H in a magnetic field of 2.5 and in a cavity of radius 1.5, odd in z: a lower bound from the local energy, built term by term

An electron moves at distance r from a charge 1 fixed at the origin, and at distance ρ from the z axis. A magnetic field of strength 2.5 is parallel to z. In the symmetric gauge, and with spin left out, it adds 2.5²/8 times the squared distance from the axis. A hard wall confines it to r ≤ 1.5. E is the lowest level with angular momentum 0 about the z axis that is odd in z. In atomic units
  H = −∇²/2 + V, with V = 25ρ²/32 − 1/r.
A large variational calculation gives E ≈ 3.47568 (computed). The task is to prove a lower bound without a basis set.

The configurations are 0 ≤ ρ ≤ r ≤ 1.5. The lowest state is unique and has no nodes beyond those that its symmetry forces, so it is χ times a function of r and ρ, where χ = z. As ∇²χ = 0, ∇²(χf) = χΔf, where Δf = ∇²f + 2∇χ·∇f/χ. Then
  |∇r|² = 1, |∇ρ|² = 1, ∇r·∇ρ = ρ/r, Δr = 4/r, Δρ = 1/ρ.

The local energy of φ = χ exp(−S) is
  W = Hφ/φ = V + ΔS/2 − |∇S|²/2.
For any state ψ of this form, integration by parts gives ⟨ψ|H − W|ψ⟩ = ∫|∇ψ − ψ∇φ/φ|²/2 ≥ 0, so E ≥ inf W (Barta's inequality). Here S must be finite inside the region. It may have cusps, but no kink across a surface, which would add a delta function to W. W is concave in the coefficients of S, so optimizing them is a convex problem with one constraint for each configuration, and only a few constraints are active. Adding a multiple of f to S changes W at the rate Δf/2 − ∇S·∇f. It can raise the best bound by at most its coefficient times the sum of these rates, weighted by the active constraints' Lagrange multipliers. Limits are for ε → 0⁺. Where W diverges, the constraint is that its leading coefficient is not negative, and the rates are those of that coefficient. The rates use the printed coefficients. Multipliers and optimized values are only computed. The multipliers add up to 1, apart from those where W diverges, and negligible ones are left out. “Proved” means that W ≥ the bound, with its denominators cleared, was verified rigorously for all configurations by Bernstein subdivision. Proved bounds are rounded down, and the gaps and their percentages come from the bounds and E as printed.

Start with S = αr + β ln(2.25 − r²), for which
  W = (2α − 1)/r + 25ρ²/32 − 5β/(2.25 − r²) − 2βr²/(2.25 − r²)² − (α − 2βr/(2.25 − r²))²/2.
With β = −1 and α = 1, E ≥ 2.83 is proved, which leaves a gap of 0.65 to the computed E.
At the optimum, the active constraints are:
  (1) r = 0.89, ρ = 0 (along the axis): multiplier 1
  (2) r = 1.5 − ε, ρ = 0 (at the wall, along the axis): ε²W → −β²/2 − β/2, multiplier 2.9
Constraint (1) lies on ρ = 0, where
  W = (2α − 1)/r − 20β/(9 − 4r²) − 32βr²/(9 − 4r²)² − (α − 8βr/(9 − 4r²))²/2.

Each new term comes from a scan of simple ones, with constants sized from the variational wave function. Every candidate in turn is added, with all the coefficients roughly optimized, and one is picked by how much of the gap it closes, with a penalty for a long Δf. The other candidates shown are sampled afterwards, favouring those that gain, but leaving out any that beat it or nearly tie. Pairs of the candidates shown are tried too, though some may be skipped. A pair is kept only if it looks clearly better than those tried that include the term picked and have no tiny coefficient. The search also tries dropping a term that it added earlier, or changing any constant in it. These tries are reported only when they are adopted.

Round 1. About 70 candidates are tried for a term γf, including these:
  f = ρ³/(0.3 + r), Δf = 9ρ/(0.3 + r) − 10ρ³/(r(0.3 + r)²) + 2ρ³/(0.3 + r)³.
  f = r³, Δf = 18r.
  f = rρ²/(1 + r²), Δf = 4r/(1 + r²) + 8ρ²/(r(1 + r²)) − 22rρ²/(1 + r²)² + 8r³ρ²/(1 + r²)³.
  f = ρ³/r, Δf = 9ρ/r − 8ρ³/r³.
  f = rρ²/(2 + r²), Δf = 4r/(2 + r²) + 8ρ²/(r(2 + r²)) − 22rρ²/(2 + r²)² + 8r³ρ²/(2 + r²)³.
With all the coefficients optimized again:
  f | rates at (1), (2) | weighted sum | best γ | bound
  ρ³/(0.3 + r) | 0, 0 | 0 | no gain (meaning under about 1% of what is left to gain)
  r³ | 2.7, 0 | 2.7 | 0.14 | 3.20
  rρ²/(1 + r²) | 0.99, 0 | 0.99 | 0.28 | 3.11
  ρ³/r | 0, 0 | 0 | no gain
  rρ²/(2 + r²) | 0.64, 0 | 0.64 | 0.49 | 3.13
Keep r³, so that S = αr + β ln(2.25 − r²) + γr³.
With γ = 0.14, β = −1 and α = 0.72, E ≥ 3.18 is proved, which leaves a gap of 0.30.
At the optimum, the active constraints are:
  (1) r = 0.75, ρ = 0 (along the axis): multiplier 0.85
  (2) r = 1.31, ρ = 0 (along the axis): multiplier 0.15

Round 2. About 60 candidates are tried for a term δf, including these:
  f = ρ²/(2 + r²), Δf = 4/(2 + r²) − 18ρ²/(2 + r²)² + 8r²ρ²/(2 + r²)³.
  f = ρ²/(2 + ρ), Δf = 4/(2 + ρ) − 5ρ/(2 + ρ)² + 2ρ²/(2 + ρ)³.
  f = ρ²/(1 + ρ²), Δf = −4(ρ² − 1)/(1 + ρ²)³.
  f = ρ²/r, Δf = 4/r − 6ρ²/r³.
With all the coefficients optimized again:
  f | rates at (1), (2) | weighted sum | best δ | bound
  ρ²/(2 + r²) | 0.78, 0.54 | 0.74 | 0.27 | 3.389
  ρ²/(2 + ρ) | 1, 1 | 1 | 0.32 | 3.404
  ρ²/(1 + ρ²) | 2, 2 | 2 | 0.14 | 3.366
  ρ²/r | 2.7, 1.5 | 2.5 | 0.056 | 3.313
Keep ρ²/(2 + ρ), so that S = αr + β ln(2.25 − r²) + γr³ + δρ²/(2 + ρ).
With δ = 0.32, γ = 0.15, β = −0.96 and α = 0.73, E ≥ 3.402 is proved, which leaves a gap of 0.074.
At the optimum, the active constraints are:
  (1) r = 0.74, ρ = 0.41 (at 34° to the axis): multiplier 0.85
  (2) r = 1.31, ρ = 0.89 (at 43° to the axis): multiplier 0.15

Round 3. About 60 candidates are tried for a term ηf, including these:
  f = r²/(2 + r²), Δf = 4(10 + r²)/(2 + r²)³.
  f = rρ²/(1 + r²).
  f = ln(0.3 + r²), Δf = 10/(0.3 + r²) − 4r²/(0.3 + r²)².
  f = rρ²/(0.3 + r²), Δf = 4r/(0.3 + r²) + 8ρ²/(r(0.3 + r²)) − 22rρ²/(0.3 + r²)² + 8r³ρ²/(0.3 + r²)³.
  f = ln(2 + r²), Δf = 10/(2 + r²) − 4r²/(2 + r²)².
With all the coefficients optimized again:
  f | rates at (1), (2) | weighted sum | best η | bound
  r²/(2 + r²) | 0.42, −1.9 | 0.072 | 0.41 | 3.434
  rρ²/(1 + r²) | 0.55, −2.6 | 0.078 | 0.050 | 3.407
  ln(0.3 + r²) | 1.12, −6.59 | −0.037 | −0.16 | 3.408
  rρ²/(0.3 + r²) | 0.68, −2.8 | 0.16 | 0.084 | 3.414
  ln(2 + r²) | 0.71, −3.4 | 0.094 | 0.34 | 3.436
Keep ln(2 + r²), so that S = αr + β ln(2.25 − r²) + γr³ + δρ²/(2 + ρ) + η ln(2 + r²).
With η = 0.34, δ = 0.33, γ = 0.127, β = −0.981 and α = 0.534, E ≥ 3.435 is proved, which leaves a gap of 0.041.
At the optimum, the active constraints are:
  (1) r = 1.02, ρ = 0.47 (at 27° to the axis): multiplier 0.62
  (2) r = 0.53, ρ = 0.43 (at 54° to the axis): multiplier 0.35
  (3) r = 1.4, ρ = 1.4 (perpendicular to the axis): multiplier 0.03
Constraint (3) lies on r = ρ, where
  W = (2α − 1)/ρ + 9γρ + 25ρ²/32 + 2δ/(2 + ρ) − 5δρ/(2(2 + ρ)²) + δρ²/(2 + ρ)³ + 5η/(2 + ρ²) − 2ηρ²/(2 + ρ²)² − 20β/(9 − 4ρ²) − 32βρ²/(9 − 4ρ²)² − (α + 3γρ² + 2δρ/(2 + ρ) − δρ²/(2 + ρ)² + 2ηρ/(2 + ρ²) − 8βρ/(9 − 4ρ²))²/2.

Round 4. About 55 candidates are tried for a term ζf, including these:
  f = ρ²/(1 + ρ²).
  f = ρ²/(0.3 + ρ²), Δf = 4/(0.3 + ρ²) − 12ρ²/(0.3 + ρ²)² + 8ρ⁴/(0.3 + ρ²)³.
  f = rρ²/(0.3 + r²).
  f = rρ², Δf = 4r + 8ρ²/r.
  f = ρ²/(0.5 + ρ), Δf = 4/(0.5 + ρ) − 5ρ/(0.5 + ρ)² + 2ρ²/(0.5 + ρ)³.
  f = ρ⁴/(3 + r), Δf = 16ρ²/(3 + r) − 12ρ⁴/(r(3 + r)²) + 2ρ⁴/(3 + r)³.
With all the coefficients optimized again:
  f | rates at (1), (2), (3) | weighted sum | best ζ | bound
  ρ²/(1 + ρ²) | −0.033, 0.26, −3.7 | −0.040 | no gain
  ρ²/(0.3 + ρ²) | −1.1, −0.69, −1.9 | −0.98 | −0.011 | 3.445
  rρ²/(0.3 + r²) | 0.430, 0.651, −12.6 | 0.12 | 0.066 | 3.444
  rρ² | 0.92, 1.7, −58 | −0.57 | −0.0060 | 3.437
  ρ²/(0.5 + ρ) | 0.020, 0.30, −10 | −0.18 | −0.040 | 3.442
  ρ⁴/(3 + r) | 0.29, 0.29, −23 | −0.41 | −0.014 | 3.439
Keep ρ²/(0.3 + ρ²), so that S = αr + β ln(2.25 − r²) + γr³ + δρ²/(2 + ρ) + η ln(2 + r²) + ζρ²/(0.3 + ρ²).
With ζ = −0.012, η = 0.37, δ = 0.38, γ = 0.125, β = −0.972 and α = 0.522, E ≥ 3.444 is proved, which leaves a gap of 0.032.

In all, S = 0.522r − 0.972 ln(2.25 − r²) + 0.125r³ + 0.38ρ²/(2 + ρ) + 0.37 ln(2 + r²) − 0.012ρ²/(0.3 + ρ²)
gives E ≥ 3.444. The gap is 4.9% of the first one. Optimized, all the terms give 3.445, and leaving out one that was added earlier would give:
  without r³: 3.22
  without ρ²/(2 + ρ): 3.332
  without ln(2 + r²): 3.409